Two electrons on a ring, between two solvable couplings

Two spin-polarized electrons on a ring have H = ½(p₁² + p₂²) + V, with V = 0.5/r along the chord r, for unit radius. For a radius of 0.5 bohr the energy is E/0.25 hartree. E is the lowest level with total angular momentum 0.

Bounds are rounded outwards (lower ones down, upper ones up), and λ's fraction of the way between the solvable couplings is rounded down. Relative errors come from the printed numbers.

Write the state as f(r) times the free state with momenta −1 and 1. On f, H = 1 + K + V, and means ⟨…⟩ have the weight r²(4 − r²)^(1/2) on [0, 2]. Here Krᵏ = ¼k(k + 4) rᵏ − k(k + 1) rᵏ⁻². With V = λ/r and ε = E − 1, f = Σcₖrᵏ needs k(k + 1)cₖ = λcₖ₋₁ + [¼(k − 2)(k + 2) − ε]cₖ₋₂, with c₀ = 1.

At λ = 0, f = 1 has ε = 0.

To end at degree 1 the series needs ε = 5/4, and then c₁ = (1/2)λ and c₂ = −5/24 + (1/12)λ². The largest zero of c₂, λ² = 5/2, λ ≈ 1.58114, gives the nodeless ground state f ≈ 1 + 0.7906r.

ε(λ) is concave, being a minimum of linear functions, and λ = 0.5 lies at least 0.31622 of the way from 0 to 1.58114, so ε ≥ 0.31622 × 5/4 ≥ 0.395. The two exact states, used as trial states, give the tangents 0.5 × 0.84883 ≤ 0.425 and 5/4 − 1.08114 × 0.74562 ≤ 0.444, whose slopes are their means of 1/r.

At λ = 0.5 itself, take ε = 0.125, the best from a scan, and stop at degree 1, working with exact coefficients and rounding only for display:
f ≈ 1 + 0.25r
(K + V − 0.125)f ≈ 0.2813r.
Both are positive, so Barta gives ε ≥ 0.125.

⟨Krᵏ⟩ = 0 and ⟨r⟩ = μ = (64/15)/π ≈ 1.358122 give ⟨r²⟩ = 2. So Barta's unrounded f has ⟨f²⟩ ≈ 1.8041, mean 0.125 + 0.289678 and variance 0.003779. The second level is 3 at λ = 0, and it rises with λ, so Temple subtracts 0.003779/(3 − 0.414678).

Against the estimate ε ≈ 0.41350462 from 14 powers:
method | ε | relative error
chord | ≥ 0.395 | 4.5%
series of degree 1 | ≥ 0.125 | 70%
Temple | ≥ 0.41321 | 0.071%
better tangent | ≤ 0.425 | 2.8%
mean of Barta's f | ≤ 0.4147 | 0.29%
Hence 1.41321 ≤ E ≤ 1.4147.